Weighted clusters for the spin-1/2 Heisenberg model in a field on the pendant-spin maple-leaf lattice, J = (1, 1, 1, 1), h = 0.5

Spins 1/2 sit on the infinite maple-leaf lattice with one extra site hanging from every site. Its 2D cell has twelve sites (A1 to A6, B1 to B6), and A6(0,−1) is A6 shifted by (0,−1) cells. Each cell's 21 bonds form four symmetry classes:
class 1, J₁ = 1: A1–A2, A1–A5, A2–A5, A3–A4, A3–A6, A4–A6 (making triangles)
class 2, J₂ = 1: A1–A6(0,−1), A2–A3, A4–A5(−1,0) (making dimers)
class 3, J₃ = 1: A1–A3(0,−1), A1–A4(1,0), A2–A4, A2–A6(0,−1), A3–A5, A5–A6(1,0) (making hexagons)
class 4, J₄ = 1: A1–B1, A2–B4, A3–B5, A4–B3, A5–B6, A6–B2 (to the pendant sites, making dimers)
H = Σ J Sᵢ·Sⱼ − h Σ Sᶻᵢ counts each bond once, with h = 0.5 and ħ = 1. Bound the ground-state energy per site, e.

Bounds are rounded outwards (lower ones down, upper ones up). Gaps and percentages come from the printed numbers.

Let c₁, c₂, c₃, c₄ be the means of ⟨S·S⟩ over each class and m(A), m(B) those of ⟨Sᶻ⟩ over each letter's sites. Then e = 0.5 c₁ + 0.25 c₂ + 0.5 c₃ + 0.5 c₄ − 0.25 m(A) − 0.25 m(B). Let each bond take the field (1/12)|J| from an A site and 0.5 |J| from a B site. One bond splits by its total Sᶻ, with levels −0.75, 0.25, 1/6, 1/3 in classes 1, 2 and 3; −19/24, 7/24, −1/24, 13/24 in class 4. Term by term, e ≥ −(5/4) × 0.75 − (1/2) × 19/24 > −1.3334.

Any state bounds e from above. These repeat a unit along the given cell vectors, perhaps with commuting or disjoint gates on top, so that interval arithmetic can evaluate them on the infinite lattice.
optimized unit | repeated by | e ≤
24 unentangled spins | (1,2) (1,0) | −0.3300
24 spins with 42 commuting gates exp(−iθSᶻSᶻ), one a bond, in local axes | (1,2) (1,0) | −0.4432
one 12-site cluster | (1,0) (0,1) | −0.4339
one 16-site, one 4-site and four 1-site clusters joined by four 4-site gates | (1,2) (1,0) | −0.4555

For Anderson's cluster bound, spread one cell's total couplings, 6 for c₁, 3 for c₂, 6 for c₃, 6 for c₄, −3 for m(A) and −3 for m(B), over the matching terms in a cluster, to make an operator W. Averaged over its symmetry copies, ⟨W⟩ = 12e in the ground state, so e ≥ λ/12 for its lowest eigenvalue λ. The weights can be tuned, and other terms added with weights that cancel over equivalent places, since neither changes that average. These are six of 50 clusters tried with tuned weights, each the best trade-off of bound and simplicity in its size range, except III, picked as a weaker contrast:
I, A1 with five of its six neighbours: A1, A4(1,0), A5, A2, A3(0,−1), B1
II, A1 with its six neighbours and one further site: A1, A4(1,0), A5, A2, A6(0,−1), A3(0,−1), B1, B5(0,−1)
III, a class-1 triangle with six of its nine neighbours: A1, A2, A5, A3, A4(1,0), A6(0,−1), B1, B4, B6
IV, a class-2 bond with its eight neighbours: A1, A6(0,−1), A2, A3(0,−1), A5, A4(0,−1), A4(1,0), A5(−1,−1), B1, B2(0,−1)
V, a class-1 triangle with its nine neighbours: A1, A2, A5, A3, A4(1,0), A6(0,−1), A4, A3(0,−1), A6(1,0), B1, B4, B6
VI, a class-3 bond with its nine neighbours and two further sites: A1, A3(0,−1), A6(0,−1), A2, A5, A4(1,0), A4(0,−1), A2(0,−1), A5(0,−1), B1, B5(0,−1), A3, A6(1,0)

The table has certified lower bounds on e, with the number of free weights in brackets. The gap is from a row's best bound to the best trial state's energy, relative to that energy's magnitude, 0.4555.
cluster | sites | bonds by class | equal weights | tuned weights | added pair terms | added three-site terms | gap | seconds
I | 6 | 3+1+2+1 | −0.7631 | −0.5699 (7) | −0.5690 (13) | −0.5685 (15) | 25% | 0.2
II | 8 | 4+2+3+2 | −0.6485 | −0.5217 (13) | −0.5146 (33) | −0.5099 (67) | 12% | 2
III | 9 | 3+3+3+3 | −0.6243 | −0.5708 (1) | none free | none free | 25% | 0.5
IV | 10 | 6+3+4+2 | −0.6731 | −0.5191 (7) | −0.5165 (17) | −0.5147 (31) | 13% | 2
V | 12 | 6+3+6+3 | −0.6019 | −0.5091 (4) | −0.5090 (8) | −0.5084 (16) | 12% | 5
VI | 13 | 8+4+7+2 | −0.6578 | −0.5128 (28) | not run | not run | 13% | 15
On V, tuned weights close 63% of the gap from −0.6019, added pair terms 0.068% and added three-site terms 0.41%. The 8 sites of II beat the 9 of III by 0.0609.

Number the sites of V from 1 to 12. Each row's terms share its weight evenly.
for | terms | equal weight | mean in a ground state of that W | tuned weight
c₁ | 1–2, 1–3, 2–3 | 3 | −0.068 | 5.31
c₁ | 4–7, 5–9, 6–8 | 3 | −0.714 | 0.69
c₂ | 1–6, 2–4, 3–5 | 3 | 0.017 | 3
c₃ | 1–5, 2–6, 3–4 | 3 | −0.169 | 3.27
c₃ | 1–8, 2–7, 3–9 | 3 | −0.024 | 2.73
c₄ | 1–10, 2–11, 3–12 | 6 | −0.688 | 6
m(A) | 1, 2, 3 | −1 | −0.102 | −3.09
m(A) | 4, 5, 6 | −1 | 0.062 | 0.04
m(A) | 7, 8, 9 | −1 | −0.072 | 0.05
m(B) | 10, 11, 12 | −3 | 0.112 | −3
Equal weights let c₁ be −0.714 on 4–7 but −0.068 on the equivalent 1–2. Tuning gives these two terms the weights 0.23 and 1.8, and both means become −0.135 in a mixture of the tuned W's lowest states. For total Sᶻ = −1, 0, 1, 2, 3, W's lowest levels are −5.9748, −6.1076, −6.1090, −6.0667, −5.9600, and no other sector goes below the least of them. With these rounded weights, interval Cholesky factorization proves W ≥ −6.1090, so e ≥ −0.5091.

The best lower bound is the table's entry for V with added three-site terms, whose certificate isn't printed. So −0.5084 ≤ e ≤ −0.4555, which is 0.1255 to 0.1784 below the unentangled state's −0.3300. Diagonalizing 12 sites with periods (1,0) (0,1) gives an uncertified −0.4401, which the upper bound rules out for the infinite lattice.
uncertified mean | optimum of cluster V | best trial state | difference × coefficient in e
c₁ | −0.1369 | −0.1293 | 0.0038
c₂ | −0.0191 | −0.0065 | 0.0032
c₃ | −0.3109 | −0.2257 | 0.0426
c₄ | −0.4459 | −0.4526 | −0.0034
m(A) | 0.0080 | 0.0060 | 0.0005
m(B) | 0.2189 | 0.1946 | 0.0061
The last column adds up to 0.0528, which differs from cluster V's gap of 0.0529 owing to rounding.

Retuning cluster V, without added terms, at other values of h gives these bounds, beside some of its uncertified means:
h | e ≥ | m(A) | m(B)
0.1 | −0.4881 | −0.001 | 0.03
0.3 | −0.4937 | −0.0002 | 0.10
0.7 | −0.5380 | 0.01 | 0.32
0.9 | −0.5764 | 0.03 | 0.39
1.3 | −0.6726 | 0.07 | 0.45
Used as a trial state at another h, the original ground state has energy e + (−0.5 m(A) − 0.5 m(B))(h − 0.5), which can't be below that row's bound. Since e ≤ −0.4555, h = 1.3 gives 0.5 m(A) + 0.5 m(B) ≤ (−0.6726 + 0.4555)/(−0.8) ≤ 0.272 and h = 0.1 gives 0.5 m(A) + 0.5 m(B) ≥ (−0.4881 + 0.4555)/0.4 ≥ −0.082.